A lower bound from overlapping impurity models for a heptagonal antiprism in the Hubbard model

The 14 sites have one orbital each, and the 28 bonds are 1–2–…–14, 1–3, 1–13, 1–14, 2–4, 2–14, 3–5, 4–6, 5–7, 6–8, 7–9, 8–10, 9–11, 10–12, 11–13 and 12–14. The Hamiltonian is H = −t Σ hᵢⱼ + U Σ nᵢ↑nᵢ↓, where hᵢⱼ = Σσ (c†ᵢσ cⱼσ + h.c.) hops along a bond. Here t = 1 and U = 3, so energies are in units of t.

We bound E₀, the lowest energy of this finite lattice model with 13 electrons, by writing H as small impurity models plus free electrons.

Bounds are rounded outwards (lower ones down, upper ones up). Gaps and their percentages come from the printed numbers.

The one-electron levels are −4, −3.049 (twice), −0.802 (twice), 0, 0.555 (twice), 1.357 (twice), 1.692 (twice) and 2.247 (twice), so 13 free electrons leave an open shell, with one in the two orbitals at 0.555. The best determinant found gives −13.894 and a matrix-product state of bond dimension 320 gives E₀ ≤ −15.276. The difference, 1.382, serves as the correlation energy.

Let P be the spin-summed density matrix of free electrons at a temperature τ. For τ = 1, the best of seven tried for single sites, the chemical potential is 0.04 and the occupations, each rounded from its full value, are 1.97, 1.91 (×2), 1.40 (×2), 1.02, 0.75 (×2), 0.42 (×2), 0.32 (×2) and 0.20 (×2). In P, site i is tied to just one other orbital, its bath fᵢ ∝ Σ Pᵢⱼcⱼ over j ≠ i. Since 3n↑n↓ = 1.5(n − 1)² + 1.5(n − 1), we take from H, for each site, the two-orbital piece 1.5(nᵢ − 1)² − vΣσ(c†ᵢσfᵢσ + h.c.) + a(nᵢ − 1) + b(Σσ f†ᵢσfᵢσ − 1), with fᵢ normalized. What remains has no interaction, and the lowest energies of all the parts add up to a lower bound, although the fᵢ overlap. A piece's lowest energy is taken over all electron numbers. Below, fᵢ is row i of 100P, rounded and without its smallest entries, for the first of the equivalent sites; v, a and b are tuned; and the slack is the piece's mean in the symmetry-averaged trial state less its bound.

sites | fᵢ ∝ | v | a | b | energy ≥ | slack
1, 2, 3, 4, 5, 6, 7, 8, 9, 10, 11, 12, 13, 14 | 32c₂ + 32c₃ + 32c₁₃ + 32c₁₄ − 5c₄ − 5c₁₂ − 4c₅ − 4c₆ − 4c₁₀ − 4c₁₁ + 2c₈ | 0.59 | −0.11 | −0.5 | −0.6691 | 0.170

The 14 pieces add up to at least −9.3674. H's one-body matrix less theirs has eigenvalues e = −0.7162, 0.0699 (twice), 0.2630, 0.3854 (twice), 0.3939 (twice), 0.8462 (twice), 1.1396 (twice) and 1.6616 (twice), and the remainder is Σ e(n − 1) over those orbitals, plus (U/2)(13 − 14) = −1.5. With 13 electrons Σ e(n − 1) is at least −7.232, so E₀ ≥ −1.5 − 7.232 − 9.3674 = −18.0994. The 14 pieces' slacks add up to 2.380, which is 84% of the 2.8234 between this and the upper bound.

With P unrounded, τ sets how far the baths reach. A piece can also be a bond with its baths (orthogonalized to it and each other), any one-body terms and tuned shares of U. Each bound is found and verified in about 0.04 s for sites and 0.2 s for bonds, and gaps are shares of the correlation energy.

τ | neighbours' share of Σ Pᵢⱼ², i ≠ j | E₀ ≥ from 14 sites | gap | E₀ ≥ from 28 bonds | gap
0.1 | 76% | −19.499 | 306% | −17.484 | 160%
0.2 | 79% | −19.108 | 277% | −17.441 | 157%
0.3 | 82% | −18.855 | 259% | −17.380 | 152%
0.5 | 88% | −18.556 | 237% | −17.208 | 140%
0.7 | 93% | −18.348 | 222% | −17.015 | 126%
1 | 97% | −18.052 | 201% | −16.907 | 118%
2 | 99.7% | −18.055 | 201% | −17.133 | 134%

At τ = 1, the 56 connected triples with their baths (up to six orbitals, 12 s) give E₀ ≥ −16.255, a gap of 71%. Without baths, the bounds and gaps are −22.849 (548%) for sites, −21.951 (483%) for bonds, −20.351 (367%) for triples and −18.808 (256%) for connected sets of four. At best, −16.255 ≤ E₀ ≤ −15.276. At other U, the best of those temperatures give:

U | best determinant | E₀ ≤ | τ | E₀ ≥ from sites | gap | τ | E₀ ≥ from bonds | gap
2 | −16.861 | −17.472 | 1 | −19.336 | 305% | 1 | −18.588 | 183%
4 | −11.282 | −13.387 | 2 | −17.038 | 173% | 1 | −15.585 | 104%
8 | −7.030 | −8.957 | 2 | −14.581 | 292% | 2 | −12.356 | 176%